Weighted clusters for the transverse-field Ising ferromagnet on a six-coordinated tetragonal net, J = (−0.2, −1), h = 2

Spins 1/2 with Pauli matrices X, Y, Z sit on an infinite six-coordinated tetragonal net. Its 3D cell has four sites (A1 to A4), and A3(1,0,0) is A3 shifted by (1,0,0) cells. Each cell's twelve bonds form two symmetry classes:
class 1, J₁ = −0.2: A1–A3(1,0,0), A1–A3(1,0,−1), A2–A4(0,1,0), A2–A4(0,1,1) (making chains)
class 2, J₂ = −1: A1–A2, A1–A2(0,0,2), A1–A4, A1–A4(0,0,2), A2–A3, A2–A3(0,0,−2), A3–A4, A3–A4(0,0,2) (making one-dimensional strands)
H = Σ J ZᵢZⱼ − h Σ Xᵢ counts each bond once, with h = 2. Bound the ground-state energy per site, e.

Bounds are rounded outwards (lower ones down, upper ones up). Gaps and percentages come from the printed numbers.

Let z₁, z₂ be the means of ⟨ZZ⟩ over each class and x that of ⟨X⟩ over the sites. Then e = −0.2 z₁ − 2z₂ − 2x. A site's X term anticommutes with its half of its bonds, of norm 2.2. Their squares add, so e ≥ −√(2² + 2.2²) ≥ −2.9733.

Any state bounds e from above. These repeat a unit along the given cell vectors, perhaps with commuting or disjoint gates on top, so that interval arithmetic can evaluate them on the infinite lattice.
optimized unit | repeated by | e ≤
four unentangled spins | (1,0,0) (0,1,0) (0,0,1) | −2.6545
four spins with 12 commuting gates exp(−iθSᶻSᶻ), one a bond, in local axes | (1,0,0) (0,1,0) (0,0,1) | −2.6609
one 12-site cluster | (1,0,0) (0,1,0) (0,0,3) | −2.6599
one 12-site cluster joined by one 4-site gate | (1,0,0) (0,1,2) (0,0,3) | −2.6611

For Anderson's cluster bound, spread one cell's total couplings, −0.8 for z₁, −8 for z₂ and −8 for x, over the matching terms in a cluster, to make an operator W. Averaged over its symmetry copies, ⟨W⟩ = 4e in the ground state, so e ≥ λ/4 for its lowest eigenvalue λ. The weights can be tuned, and other terms added with weights that cancel over equivalent places, since neither changes that average. These are five of 38 clusters tried with tuned weights, each the best trade-off of bound and simplicity in its size range, except III, picked as a weaker contrast:
I, a class-2 square with two of its 14 neighbours: A1, A2, A3, A2(0,0,2), A4(0,1,1), A4(0,1,2)
II, A1 with its six neighbours and one further site: A1, A2, A4, A2(0,0,2), A4(0,0,2), A3, A3(1,0,0), A3(1,0,−1)
III, a class-2 square with four of its twelve neighbours: A1, A2, A3, A4, A1(−1,0,0), A2(0,−1,0), A3(1,0,−1), A4(0,1,1)
IV, A1 with its six neighbours and three further sites: A1, A2, A4, A2(0,0,2), A4(0,0,2), A3, A3(1,0,0), A3(1,0,−1), A1(−1,0,0), A1(−1,0,1)
V, a class-2 square with eight of its twelve neighbours: A1, A2, A3, A4, A1(0,0,−2), A2(0,0,2), A3(0,0,−2), A4(0,0,2), A1(−1,0,0), A2(0,−1,0), A3(1,0,−1), A4(0,1,1)

The table has certified lower bounds on e, with the number of free weights in brackets. The gap is from a row's best bound to the best trial state's energy, relative to that energy's magnitude, 2.6611.
cluster | sites | bonds by class | equal weights | tuned weights | added pair terms | added three-site terms | gap | seconds
I | 6 | 2+4 | −2.9450 | −2.7006 (2) | none free | none free | 1.5% | 0.2
II | 8 | 2+8 | −2.8526 | −2.6709 (4) | −2.6699 (9) | −2.6696 (31) | 0.32% | 0.7
III | 8 | 4+4 | −3.1540 | −2.6926 (1) | none free | none free | 1.2% | 0.2
IV | 10 | 4+8 | −3.0244 | −2.6676 (2) | −2.6668 (5) | −2.6664 (10) | 0.20% | 1
V | 12 | 4+12 | −2.9427 | −2.6643 (3) | −2.6634 (8) | not run | 0.086% | 2
On V, tuned weights close 99% of the gap from −2.9427 and added pair terms 0.32%.

Number the sites of II from 1 to 8. Each row's terms share its weight evenly.
for | terms | equal weight | mean in a ground state of that W | tuned weight
z₁ | 1–7, 1–8 | −0.8 | 0.341 | −0.8
z₂ | 1–2, 1–3, 1–4, 1–5 | −4 | 0.837 | −5.3
z₂ | 2–6, 3–6, 4–6, 5–6 | −4 | 0.834 | −2.7
x | 1 | −1 | 0.299 | −2.9
x | 2, 3, 4, 5 | −4 | 0.492 | −3.6
x | 6 | −1 | 0.316 | −1.2
x | 7, 8 | −2 | 0.937 | −0.3
Equal weights let x be 0.299 on site 1 but 0.937 on the equivalent site 7. Tuning gives these two terms the weights −2.9 and −0.15, and both means become 0.496 in a mixture of the tuned W's lowest states. With these rounded weights, interval Cholesky factorization proves W ≥ −10.6838, so e ≥ −2.6710. The table's −2.6709 comes from a separate certificate, with the weights tuned to seven decimals.

The best lower bound is the table's entry for V with added pair terms, whose certificate isn't printed. So −2.6634 ≤ e ≤ −2.6611, which is 0.0066 to 0.0089 below the unentangled state's −2.6545. Quantum Monte Carlo on 896 sites at temperature 1/10 gives an uncertified −2.6604 ± 0.0005, which is 0.0007 above the upper bound, but within twice its error of it.
uncertified mean | optimum of cluster V | best trial state | difference × coefficient in e
z₁ | 0.7715 | 0.7764 | −0.0010
z₂ | 0.7787 | 0.7848 | −0.0122
x | 0.4758 | 0.4682 | 0.0152
The last column adds up to 0.0020, which differs from cluster V's gap of 0.0023 owing to rounding.

Retuning cluster IV, without added terms, at other values of h gives these bounds, beside its uncertified means:
h | e ≥ | z₁ | z₂ | x
0.5 | −2.2285 | 0.99 | 0.99 | 0.11
1 | −2.3143 | 0.95 | 0.95 | 0.23
1.5 | −2.4592 | 0.88 | 0.88 | 0.35
2.5 | −2.9520 | 0.54 | 0.60 | 0.65
3 | −3.3182 | 0.31 | 0.43 | 0.80
4 | −4.1941 | 0.11 | 0.24 | 0.92
Used as a trial state at another h, the original ground state has energy e + (−x)(h − 2), which can't be below that row's bound. Since e ≤ −2.6611, h = 2.5 gives x ≤ (−2.9520 + 2.6611)/(−0.5) ≤ 0.582 and h = 1.5 gives x ≥ (−2.4592 + 2.6611)/0.5 ≥ 0.403.